Closed-form bounds for a 16-site piece of the square lattice in the Hubbard model

The sites, with one orbital each, lie on a square grid:

 1   2           3   4
 5   6   7   8   9
    10  11  12  13
    14  15  16

The 21 nearest-neighbour bonds are 1–2, 3–4, 5–6–7–8–9, 10–11–12–13, 14–15–16, 1–5, 2–6, 3–9, 6–10, 7–11, 8–12, 9–13, 10–14, 11–15 and 12–16. The Hamiltonian is H = −t Σ hᵢⱼ + U Σ nᵢ↑nᵢ↓, where hᵢⱼ = Σσ (c†ᵢσ cⱼσ + h.c.) hops along a bond. Here t = 1 and U = 2.4, so energies are in units of t.

We bracket E₀, the lowest energy of this finite lattice model with 16 electrons, from the bond graph and its spectrum. Working figures are rounded, while bounds come from interval arithmetic.

Bounds are rounded outwards (lower ones down, upper ones up), and working figures to the nearest. Gaps and percentages come from the printed bounds, and a percentage after “at least” is rounded down.

The graph is bipartite, with the eight sites 1, 3, 6, 8, 11, 13, 14 and 16 on one sublattice and eight on the other, so by Lieb's theorem the ground state has spin 0. Its adjacency matrix A has two zero eigenvalues, and the others are ±x, where y = x² solves y⁷ − 21y⁶ + 158y⁵ − 541y⁴ + 874y³ − 629y² + 157y − 8 = 0. So x = 3.0164, 2.2258, 1.9131, 1.2456, 1.1474, 0.5925 and 0.2601. Dropping the repulsion gives E₀ ≥ −2Σx ≥ −20.802.

Langer and Mattis's bound splits H − 9.6 by spin, into two copies of Tσ + 0.6Σsᵢ(nᵢσ − ½), where Tσ is one spin's hopping and sᵢ = 2nᵢ,−σ − 1 = ±1 is conserved. With s the diagonal matrix of those signs, each is at least −½tr√(A² + 0.36 − 0.6(As + sA)). Changing sign on one sublattice reverses only the last term, so by concavity it can be dropped:
E₀ ≥ 9.6 − tr√(A² + 0.36) ≈ 9.6 − 2(3.0755 + 2.3053 + 2.0050 + 1.3826 + 1.2948 + 0.8432 + 0.6540) − 2×0.6 = −14.7208, and the certified bound is E₀ ≥ −14.721.

Counting closed walks avoids the eigenvalues. From tr A² = 42, Jensen's inequality gives E₀ ≥ 9.6 − 16√(21/8 + 0.36) ≥ −18.044. The graph has 21 bonds, 40 two-bond paths, 77 three-bond paths, 17 three-armed stars, six 4-cycles, 27 tailed 4-cycles and five 6-cycles, so tr A⁴ = 2×21 + 4×40 + 8×6 = 250 and tr A⁶ = 2×21 + 12×40 + 6×77 + 12×17 + 48×6 + 12×27 + 12×5 = 1860. The Gauss rule with these moments of y = x² has nodes at the roots of 559y² − 4815y + 3905, 0.9064 and 7.7072, with weights 11.9567 and 4.0433. It can only overestimate √(y + 0.36), whose fourth derivative is negative, so E₀ ≥ −15.340, which recovers 81% of the 3.323 that Jensen lost.

For upper bounds, let the two spins fill the negative levels of −A with opposite staggered potentials ±Δ. At Δ = 0.7, with ω = √(x² + Δ²), each eigenvalue ±x contributes −x²/ω to the hopping energy and Δ/ω to the total staggered moment.

x | eigenvalues | ω | x²/ω | Δ/ω
3.0164 | 2 | 3.0966 | 2.9383 | 0.2261
2.2258 | 2 | 2.3333 | 2.1233 | 0.3000
1.9131 | 2 | 2.0371 | 1.7966 | 0.3436
1.2456 | 2 | 1.4288 | 1.0859 | 0.4899
1.1474 | 2 | 1.3441 | 0.9795 | 0.5208
0.5925 | 2 | 0.9171 | 0.3828 | 0.7633
0.2601 | 2 | 0.7468 | 0.0906 | 0.9373
0.0000 | 2 | 0.7000 | 0.0000 | 1.0000

The hopping energy is −18.7940, and the moment per site is m = 0.57263. Each site's double occupancy is (1 − mᵢ²)/4, and uneven moments only lower the total, so this spin-density wave's repulsion is at most 9.6(1 − m²) ≈ 6.4521, and E₀ ≤ −12.341. A self-consistent unrestricted determinant reaches −12.393, with |n↑ − n↓| = 0.69 (2, 5), 0.65 (4), 0.62 (1), 0.61 (13, 16), 0.58 (14), 0.56 (11), 0.55 (8), 0.52 (10), 0.51 (15), 0.48 (7), 0.47 (6), 0.46 (3) and 0.45 (9, 12) on the sites in brackets.

A product of singlets puts the two-electron ground state on 1–5, 2–6, 3–4, 7–8, 9–13, 10–14, 11–15 and 12–16 (1.2 − √5.44 = −1.1324 each). The other 13 bonds average to zero, so E₀ ≤ −9.059.

With the unrestricted determinant, −14.721 ≤ E₀ ≤ −12.393, a gap of 19% of that state's binding energy from separate sites. A matrix-product state of bond dimension 200 reaches −13.370, so at least 41% of that gap is on the upper side. The ground state is also a trial state at any other U′, with energy E₀ + (U′ − 2.4)D, where D = Σ⟨nᵢ↑nᵢ↓⟩. Langer and Mattis's bound is −19.182 at U′ = 0.5 and −9.915 at U′ = 6, so (−9.915 + 13.370)/3.6 ≤ D ≤ (−13.370 + 19.182)/1.9. The mean double occupancy D/16 therefore lies between 0.059 and 0.192.